An SU(N) antiferromagnet on two triangles that share a side

Each site has one of N colours A, B, …, and Pᵢⱼ swaps two sites. Enclose the lowest eigenvalue E₀ of
  (a) H = P₁₂ + P₁₃ + P₂₃ + P₂₄ + P₃₄, with N = 3
  (b) H = 4P₁₂ + 2P₁₃ + P₂₃ + 2P₂₄ + 4P₃₄, with N = 3
  (c) H = 3P₁₂ + 2P₁₃ + P₂₃ + 3P₂₄ + P₃₄, with N = 3
  (d) H = 4P₁₂ + 4P₁₃ + P₂₃ + 4P₂₄ + 4P₃₄, with N = 3

Bounds are rounded outwards (lower ones down, upper ones up). Percentages come from the rounded numbers as printed.

(a) Each swap is ±1, so E₀ ≥ −5. A group of sites is classified by Young diagrams of at most N rows, written by their row lengths. The sum of the swaps of a new site with the group equals the content of the new box, its column minus its row (Jucys and Murphy). Too few colours forbid the lowest contents. The swaps of two new sites with a group add up to their two contents minus their own swap, which must be 1 if their boxes share a row and −1 if they share a column. Split H into the left sides of
  (1/2)(P₁₂ + P₁₃ + P₂₄ + P₃₄) ≥ −1: adding 1 and 4 to {2, 3} gives at least 1 − 2 − 1 from (1, 1), −1 + 0 − 1 from (2)
  (1/2)(P₁₂ + P₂₃ + P₂₄) ≥ −1: site 2's box has content at least 1 − N = −2
  (1/2)(P₁₃ + P₂₃ + P₃₄) ≥ −1: site 3's box has content at least −2
The shared terms add up: 1/2 + 1/2 = 1 for P₁₂, P₁₃, P₂₄, P₃₄, P₂₃. So E₀ ≥ −3.

For an upper bound, take the antisymmetric states of colours ABC on sites 1, 2 and 3; A on site 4. A swap is −1 within a group, and between groups its mean is the chance that the two colours agree. So ⟨H⟩ = −1 − 1 − 1 + 1/3 + 1/3 = −7/3 ≤ −2.3333.

Hence −3 ≤ E₀ ≤ −2.3333, a gap of 17% of the trial energy's depth below the spectrum's mean (at 5/3). Numerically (uncertified) E₀ ≈ −3.0000, so the upper bound has all of the slack.

(b) Each swap is ±1, so E₀ ≥ −13. Split H into the left sides of
  (3/2)(P₁₂ + P₁₃ + P₂₄ + P₃₄) ≥ −3: adding 1 and 4 to {2, 3} gives at least 1 − 2 − 1 from (1, 1), −1 + 0 − 1 from (2)
  (1/2)(P₁₂ + P₂₃ + P₂₄) ≥ −1: site 2's box has content at least −2
  (1/2)(P₁₃ + P₂₃ + P₃₄) ≥ −1: site 3's box has content at least −2
  2P₁₂ + 2P₃₄ ≥ −4
Here 2 + 3/2 + 1/2 = 4 for P₁₂, P₃₄; 3/2 + 1/2 = 2 for P₁₃, P₂₄; 1/2 + 1/2 = 1 for P₂₃. So E₀ ≥ −9.

For an upper bound, take the antisymmetric states of colours AB on sites 1 and 2; AC on sites 3 and 4. So ⟨H⟩ = 4·(−1) + 2·(1/4) + 1/4 + 2·(1/4) + 4·(−1) = −27/4 = −6.75.

Hence −9 ≤ E₀ ≤ −6.75, a gap of 20% of the trial energy's depth below the spectrum's mean (at 13/3). Numerically E₀ ≈ −8.2361, so the upper bound has 66% of the slack.

(c) Each swap is ±1, so E₀ ≥ −10. Split H into the left sides of
  2(P₁₂ + P₁₃ + P₂₄ + P₃₄) ≥ −4: adding 1 and 4 to {2, 3} gives at least 1 − 2 − 1 from (1, 1), −1 + 0 − 1 from (2)
  P₁₂ + P₂₃ + P₂₄ ≥ −2: site 2's box has content at least −2
  −P₃₄ ≥ −1
Here −1 + 2 = 1 for P₃₄; 2 + 1 = 3 for P₁₂, P₂₄. So E₀ ≥ −7.

For an upper bound, take the antisymmetric states of colours ABC on sites 1, 2 and 3; A on site 4. So ⟨H⟩ = 3·(−1) + 2·(−1) − 1 + 3·(1/3) + 1/3 = −14/3 ≤ −4.6666.

Hence −7 ≤ E₀ ≤ −4.6666, a gap of 29% of the trial energy's depth below the spectrum's mean (at 10/3). Numerically E₀ ≈ −6.0000, so the upper bound has 57% of the slack.

(d) Each swap is ±1, so E₀ ≥ −17. Split H into the left sides of
  (7/2)(P₁₂ + P₁₃ + P₂₄ + P₃₄) ≥ −7: adding 1 and 4 to {2, 3} gives at least 1 − 2 − 1 from (1, 1), −1 + 0 − 1 from (2)
  (1/2)(P₁₂ + P₂₃ + P₂₄) ≥ −1: site 2's box has content at least −2
  (1/2)(P₁₃ + P₂₃ + P₃₄) ≥ −1: site 3's box has content at least −2
Here 7/2 + 1/2 = 4 for P₁₂, P₁₃, P₂₄, P₃₄; 1/2 + 1/2 = 1 for P₂₃. So E₀ ≥ −9.

For an upper bound, take the antisymmetric states of colours ABC on sites 1, 2 and 3; B on site 4. So ⟨H⟩ = 4·(−1) + 4·(−1) − 1 + 4·(1/3) + 4·(1/3) = −19/3 ≤ −6.3333.

Hence −9 ≤ E₀ ≤ −6.3333, a gap of 22% of the trial energy's depth below the spectrum's mean (at 17/3). Numerically E₀ ≈ −9.0000, so the upper bound has all of the slack.